Inner projections for two particles in a two-dimensional trap, with Lorentzian repulsion

Two particles in ℝ² have H = ½(p₁² + p₂² + r₁² + r₂²) + V in oscillator units, with V = 3/(0.25 + r²) at distance r. E is the lowest level with relative angular momentum 0 (as for bosons) and an unexcited centre of mass.

Bounds are rounded outwards (lower ones down, upper ones up). Gaps come from the printed numbers.

Write the state as f(r) times the free exp(−r²/4). On f, H = 2 + K + V, and means ⟨…⟩ have the weight r exp(−r²/2). Here Krᵏ = k rᵏ − k² rᵏ⁻², so Kr² = −4 + 2r² and Kr³ = −9r + 3r³. Its levels are 0, 2, 4, … ⟨Krᵏ⟩ = 0 and ⟨r⟩ = μ = √(π/2) ≈ 1.253314 give ⟨r²⟩ = 2, ⟨r³⟩ = 3μ, ⟨r⁴⟩ = 8, ⟨r⁵⟩ = 15μ, ⟨r⁶⟩ = 48, ⟨r⁷⟩ = 105μ and ⟨r⁸⟩ = 384.

Schwarz's inequality gives V ≥ |g⟩⟨g|/⟨g²/V⟩ for any g. Choosing g = (K − ε)f makes this weaker repulsion solvable: it lifts as many of K's levels above ε as the quadratic form G = ⟨fg⟩ + ⟨g²/V⟩ has negative directions. Try f = 1, with Kf = 0 and 1/V = (0.25 + r²)/3:
⟨(0.25 + r²)f²⟩ = ⟨1/4 + r²⟩ = 1/4 + 2 = 9/4.
So G = (3/4)ε² − ε, negative from 0 to 1.333. Hence E − 2 ≥ 1.333.

At ε = 1.576, one level must be lifted:
f = 1 + 1.5r² − 0.13r³
g = −7.576 + 1.17r + 0.636r² − 0.18512r³
⟨fg⟩ ≈ ⟨−7.576 + 1.17r − 10.728r² + 2.55476r³ + 0.8019r⁴ − 0.36036r⁵ + 0.0240656r⁶⟩ ≈ −17.1642
⟨g²/V⟩ ≈ ⟨4.78298 − 1.47732r + 18.4429r² − 5.55152r³ − 2.75831r⁴ + 1.41144r⁵ − 0.00670582r⁶ − 0.0784909r⁷ + 0.0114231r⁸⟩ ≈ 17.1474.
G ≈ −0.0168 < 0, so E − 2 ≥ 1.576. Bazley's projection on 1, 2, 4, 8 and 16 of K's eigenfunctions gives 1.333, 1.546, 1.5757, 1.5809 and 1.58185.

Building f from the first n of 1, r², r³, …, with Rayleigh–Ritz in the same, encloses E − 2. Gaps are relative to V's shift of this level, about 1.58.
n | lower | upper | gap | time
2 | 1.546 | 1.595 | 3.1% | 7 ms
3 | 1.5769 | 1.5832 | 0.40% | 50 ms
4 | 1.58117 | 1.58211 | 0.059% | 10 ms
6 | 1.581975 | 1.581993 | 0.0011% | 20 ms
8 | 1.5819835 | 1.5819923 | 0.00056% | 30 ms
12 | 1.58199092 | 1.58199168 | 4.8×10⁻⁵% | 70 ms
16 | 1.5819916427 | 1.5819916505 | 4.9×10⁻⁷% | 0.12 s
So 3.5819916427 ≤ E ≤ 3.5819916505.